The monomer–dimer gas on the PtS net with two types of bond

The infinite PtS net has sites A, B, C and D in each cell (r₁,r₂,r₃). With a bare letter meaning cell 0, the bonds of type 1 are the translates of A–B, A–B(−1,0,0), B–C and B–C(0,−1,0); those of type 2 are the translates of A–D(0,0,−1), A–D(−1,0,−1), C–D and C–D(0,1,0). Dimers cover bonds, no two sharing a site, with activity 2z on type 1 and z on type 2, where z = 1. Bound the pressure p = lim (ln Z)/N per site.

Bounds are rounded outwards (lower ones down, upper ones up). Gaps and percentages come from the printed numbers.

By Heilmann–Lieb the matching polynomial's roots are real, with squares x ≤ 4×6 = 24, as a path continues along bonds of total weight at most 6. So p is the mean of g(x) = ½ ln(1 + x), whose derivatives alternate in sign. By Godsil, ⟨xᵏ⟩ counts closed walks of length 2k on the tree of self-avoiding paths, each outward step weighted by its activity over z.

From A or C, the paths of 1, 2, … steps weigh 6, 30, 126, 578, 2418, and the closed walks of 2, 4, … steps 6, 6² + 2×2×6 + 2×3 = 66, 6³ + 2×6×30 + 2×2×6² + 2×3² + 126 = 864, then 12254 and 182016.
From B, the paths of 1, 2, … steps weigh 8, 32, 144, 608, 2864, and the closed walks of 2, 4, … steps 8, 8² + 4×2×4 = 96, 8³ + 2×8×32 + 4×2×4² + 144 = 1296, then 18608 and 277872.
From D, the paths of 1, 2, … steps weigh 4, 20, 108, 428, 1972, and the closed walks of 2, 4, … steps 4, 4² + 4×5 = 36, 4³ + 2×4×20 + 4×5² + 108 = 432, then 5900 and 86160.
With two rings of 4 bonds per cell, of total weight 8, the mean first departs from that on the tree of all non-reversing paths at k = 4: 12270 − 8×8/4 = 12254.

For k = 0, 1, …, the moments mₖ = ⟨xᵏ⟩ begin 1, 6, 66, 864, 12254, 182016, 2787300, 43627968. The means of (24 − x)xᵏ begin 18, 78, 720, 8482, 112080, 1581084.

A Gauss, Radau or Lobatto rule replaces the spectrum by a few weighted nodes with the same moments up to order K, fixing none, one or both ends of x's range as nodes. The others are the roots of a polynomial that is orthogonal under the weight which vanishes at those ends. The rule integrates a Hermite interpolant of g, whose remainder has one sign, so rules with a node at 0 give lower bounds and the others upper bounds.
K = 1: Lobatto gives (3/4) g(0) + (1/4) g(24), so p ≥ 0.402.
   Gauss gives g(6), so p ≤ 0.973.
K = 2: Radau gives (5/11) g(0) + (6/11) g(11), so p ≥ 0.677.
   Radau gives (54/59) g(13/3) + (5/59) g(24) ≈ 0.7661 + 0.1364, so p ≤ 0.903.
K = 3: Lobatto gives (191/480) g(0) + 0.5721 g(120/13) + (23/768) g(24) ≈ 0 + 0.665 + 0.048, so p ≥ 0.713.
   Gauss, from the roots of 5x² − 78x + 138, gives 0.6561 g((39 − √831)/5) + 0.3439 g((39 + √831)/5) ≈ 0.364 + 0.461, so p ≤ 0.825.
K = 4: Radau, from the roots of 69x² − 1375x + 5189, gives 0.2877 g(0) + 0.4679 g(5.057) + 0.2444 g(14.87) ≈ 0 + 0.421 + 0.338, so p ≥ 0.759.
   Radau, from the roots of 573x² − 8043x + 11933, gives 0.60644 g(1.686) + 0.38354 g(12.35) + 0.010024 g(24) ≈ 0.300 + 0.497 + 0.016, so p ≤ 0.813.
K = 5: Lobatto, from the roots of 35799x² − 658800x + 2188319, gives 0.2624 g(0) + 0.4535 g(4.350) + 0.28069 g(14.053) + 0.003450 g(24) ≈ 0 + 0.3803 + 0.3806 + 0.0056, so p ≥ 0.766.
   Gauss, from the roots of 4479x³ − 110250x² + 664349x − 579450, gives 0.48205 g(1.046) + 0.33695 g(7.885) + 0.18100 g(15.68) ≈ 0.173 + 0.368 + 0.255, so p ≤ 0.796.
K = 6: Radau, from the roots of 289725x³ − 8456559x² + 69377850x − 137126879, gives 0.20908 g(0) + 0.39169 g(2.899) + 0.26168 g(10.056) + 0.13755 g(16.23) ≈ 0 + 0.2665 + 0.3144 + 0.1958, so p ≥ 0.776.
   Radau, from the roots of 6889311x³ − 158576097x² + 867408318x − 662121937, gives 0.4504 g(0.9082) + 0.33605 g(7.0075) + 0.2124 g(15.10) + 0.001192 g(24) ≈ 0.146 + 0.350 + 0.295 + 0.002, so p ≤ 0.793.

Gaps are relative to the last row's midpoint, p ≈ 0.783, and some odd K are skipped.
K | p ≥ | p ≤ | gap/p
6 | 0.776 | 0.793 | 2.2%
7 | 0.7785 | 0.7871 | 1.1%
8 | 0.7813 | 0.7861 | 0.61%
10 | 0.7827 | 0.7843 | 0.20%
12 | 0.78318 | 0.78371 | 0.068%
13 | 0.78324 | 0.78355 | 0.040%
These rules and 13 exact moments took 0.6 s. The Mayer series begins 3 − 33/2 + 144 − 6127/4 ≈ −1401, with growing terms. At K = 8, knowing only x ≤ 48 gives p ≤ 0.7866, and having no ceiling p ≤ 0.7871, which multiply the gap by 1.1 and 1.2.

The covered share of the sites is ρ = ⟨zx/(1 + zx)⟩. Its derivatives in x alternate too, and the rules without the top node are Padé approximants. These are the first few.
ρ ≤ 6z/(1 + 6z) ≤ 0.8572
ρ ≥ 6z/(1 + 11z) = 0.5000
ρ ≤ (30z + 138z²)/(5 + 78z + 138z²) ≤ 0.7602
ρ ≥ (414z + 3696z²)/(69 + 1375z + 5189z²) ≥ 0.6196
ρ ≤ (26874z + 365886z² + 579450z³)/(4479 + 110250z + 664349z² + 579450z³) ≤ 0.7157
K = 13 gives 0.6807 ≤ ρ ≤ 0.6828. The Bethe approximation, which ignores rings, gives p ≈ 0.78255, and that lies 0.088% of p below the lower bound.